The saturation field of the spin-1 Heisenberg J₁–J₃ chain

Each site n ∈ ℤ has a spin Sₙ of length 1 (ħ = 1), and

H = H₀ − h Sᶻ_total, with H₀ = Σₙ [Sₙ·Sₙ₊₁ − 2 Sₙ·Sₙ₊₃].

Bracket h_sat, the least h at which the polarized state is a ground state.

Bounds are rounded outwards (lower ones down, upper ones up), but values after ≈ are rounded to the nearest.

The polarized state has ⟨H₀⟩ = 1 − 2 × 1 = −1 per site. A magnon (one spin lowered by a step) of momentum k costs h + T(k), with T(k) = 2 + 2 cos k − 4 cos 3k.

With u = cos k, h + T = h − 16u³ + 14u + 2. This is h at k = 0 and h + 4 at k = π. Over all k, the largest root in h occurs at k ≈ 0.682π. Below it a magnon lowers the energy, so h_sat ≥ h₁ = (−18 + 7√42)/9 ≈ 3.040576.

For each spin let ν = s − Sᶻ and β = S⁺/√(2s). Then, summing the quadratic form over sites, H = const + β†(h + T)β + V, with

V = Σₙ [νₙνₙ₊₁ − 2 νₙνₙ₊₃ + (h + 2) νₙ(νₙ − 1)/2].

Magnons attract through νₙνₙ₊₃, so h₁ might not suffice.

From above, H is the sum of the translates of

K = (1/3) (S₁·S₂ + S₂·S₃ + S₃·S₄) − 2 S₁·S₄ − h[(1/4) (Sᶻ₁ + Sᶻ₂ + Sᶻ₃ + Sᶻ₄)],

whose polarized state lies below all its states with 1, 2, 3 and 4 magnons beyond h ≈ 4.095, 3.401, 2.524 and 1.893 respectively (no larger number needs more than the highest of these), so h_sat ≤ 4.095. Adding to K the best terms that cancel between translates gives 3.04058.

So 3.04057 ≤ h_sat ≤ 3.04058, which is within 0.00001 of h₁. The upper bound comes from K with the best terms added, by a separate certificate that is not printed.

With coupling g on Sₙ·Sₙ₊₃, the cluster S₁…S₅ confirms each h₁ as h_sat to 0.00001:

g | h₁ | reached at
−0.5 | (9 + 5√15)/9 ≈ 3.1517 | k ≈ 0.723π
−1 | 16√3/9 ≈ 3.0792 | k ≈ 0.696π
−3 | (−36 + 20√10)/9 ≈ 3.0273 | k ≈ 0.677π
−4 | (−54 + 13√39)/9 ≈ 3.0206 | k ≈ 0.674π
−6 | (−90 + 19√38)/9 ≈ 3.0138 | k ≈ 0.672π